Handy–Bessis bounds for a superconducting island with Josephson energy 25 cos 2φ − 2 sin 2φ + 20 cos 3φ

A superconducting island has H = 4n² + V in units of its charging energy e²/2C, with V = 25 cos 2φ − 2 sin 2φ + 20 cos 3φ. The phase φ has period 2π, and n = −i d/dφ counts Cooper pairs, with no cut-off. V has a local minimum of −37.8 at φ ≈ 1.22; a local minimum of −35.2 at φ ≈ −1.24; a local minimum of 4.90 at φ ≈ −3.09; a local maximum of 12.4 at φ ≈ −2.42; a local maximum of 16.4 at φ ≈ 2.41; a local maximum of 45.0 at φ ≈ −0.0143. Bound the lowest level, E₀.

Bounds, including derived ones, are rounded outwards (lower ones down, upper ones up). Widths come from the printed numbers.

The lowest state has no node, so cₜ = ∫ψ cos tφ dφ and sₜ = ∫ψ sin tφ dφ are the moments of a positive measure. For a test function h, (H − E)h = R with
  R = −4h″ + (25 cos 2φ − 2 sin 2φ + 20 cos 3φ − E)h.
At E = E₀, ∫Rψ dφ = 0. Taking h = cos tφ and sin tφ gives
  10cₜ₊₃ + 12.5cₜ₊₂ + [4t² − E]cₜ + 12.5cₜ₋₂ + 10cₜ₋₃ − sₜ₊₂ + sₜ₋₂ = 0
  cₜ₊₂ − cₜ₋₂ + 10sₜ₊₃ + 12.5sₜ₊₂ + [4t² − E]sₜ + 12.5sₜ₋₂ + 10sₜ₋₃ = 0
With c₀ = 1, in terms of E, c₁, s₁, c₂, s₂ and s₃,
  c₃ = 0.05E − 1.25c₂ + 0.1s₂
  s₄ = −0.005E + 0.1c₁ + 0.85s₁ + 0.1Es₁ + 0.125c₂ + 0.99s₂ − 1.25s₃
  c₄ = (−5E − 132c₁ + 8Ec₁ + 8s₁ + 45c₂ − 10s₂ + 8s₃)/80
  s₅ = (40 + 5E + 16c₁ − 4Ec₁ − 29s₁ − 50Es₁ − 85c₂ − 1130s₂ + 40Es₂ + 621s₃)/400
  c₅ = (−10000 + 621E + 8580c₁ − 1000Ec₁ − 320s₁ + 80Es₁ − 18325c₂ + 800Ec₂ + 2042s₂ − 2000s₃)/8000

Their Toeplitz matrix must be positive. Where that fails, some h has R > 0, which the integral above forbids at E₀. At E = −30,
  h = 15 − 10 sin φ − 10 cos 2φ − cos 3φ
  h″ = 10 sin φ + 40 cos 2φ + 9 cos 3φ
  R = 315 − 102.5 cos φ − 216 sin φ − 85 cos 2φ + 70 sin 2φ + 224 cos 3φ − 125 sin 3φ − 125 cos 4φ − 90 sin 4φ − 112.5 cos 5φ + sin 5φ − 10 cos 6φ
R is positive, with minimum 5.1 at φ ≈ 1.19. As h > 0 too, the local energy E + R/h exceeds E, and E₀ > −30 (Barta).
The table has the best bounds found as more moments are used, each with an exactly checked h. Diagonalization guides the search for E. The interval's width is relative to the first excitation energy, E₁ − E₀ ≈ 1.76.

moments up to | matrix size | E₀ | width | seconds
harmonic 4 | 5 | [−36.14, 17.55] | 31 | 0.03
harmonic 6 | 7 | [−25.10, 0.77] | 15 | 0.03
harmonic 8 | 9 | [−19.57, −14.63] | 2.8 | 0.05
harmonic 10 | 11 | [−18.53, −17.70] | 0.47 | 0.08
harmonic 12 | 13 | [−18.129, −18.032] | 0.055 | 0.1
harmonic 14 | 15 | [−18.0835, −18.0748] | 0.0049 | 0.1
harmonic 16 | 17 | [−18.07946, −18.07882] | 3.6×10⁻⁴ | 0.2
harmonic 20 | 21 | [−18.0791384, −18.0791365] | 1.1×10⁻⁶ | 0.4

E₀ is concave in the coefficient of sin 2φ in V, with slope ⟨sin 2φ⟩. The same method gives E₀ ≥ −18.3600379 at −2.6 and E₀ ≥ −17.8033507 at −1.4. The chords to E₀ ≤ −18.0791365 at −2 put ⟨sin 2φ⟩ in [0.4596, 0.4682], and diagonalization gives 0.4641.

Let E* be the lowest level for V = 12.5 cos 2φ − 2 sin 2φ + 20 cos 3φ. With test functions h,
  R = −4h″ + (12.5 cos 2φ − 2 sin 2φ + 20 cos 3φ − E)h
  10cₜ₊₃ + 6.25cₜ₊₂ + [4t² − E]cₜ + 6.25cₜ₋₂ + 10cₜ₋₃ − sₜ₊₂ + sₜ₋₂ = 0
  cₜ₊₂ − cₜ₋₂ + 10sₜ₊₃ + 6.25sₜ₊₂ + [4t² − E]sₜ + 6.25sₜ₋₂ + 10sₜ₋₃ = 0
  c₃ = 0.05E − 0.625c₂ + 0.1s₂
  s₄ = (−2E + 40c₁ + 90s₁ + 40Es₁ + 25c₂ + 396s₂ − 250s₃)/400
  c₄ = (−10E − 328c₁ + 32Ec₁ + 32s₁ − 195c₂ − 20s₂ + 32s₃)/320
At E = −18,
  h = 3.2 − 1.4 sin φ − cos 2φ − cos 3φ
  h″ = 1.4 sin φ + 4 cos 2φ + 9 cos 3φ
  R = 41.35 − 14.85 cos φ − 23.05 sin φ + 6 cos 2φ + 7.6 sin 2φ + 8.6 cos 3φ − 8.75 sin 3φ − 6.25 cos 4φ − 13 sin 4φ − 16.25 cos 5φ + sin 5φ − 10 cos 6φ
R is positive, with minimum 1.3 at φ ≈ −1.19. Also h > 0, so E* > −18.
Moments up to harmonic 20 put E* in [−10.7051143, −10.7051124], and E* − E₀ in [7.3740222, 7.3740260].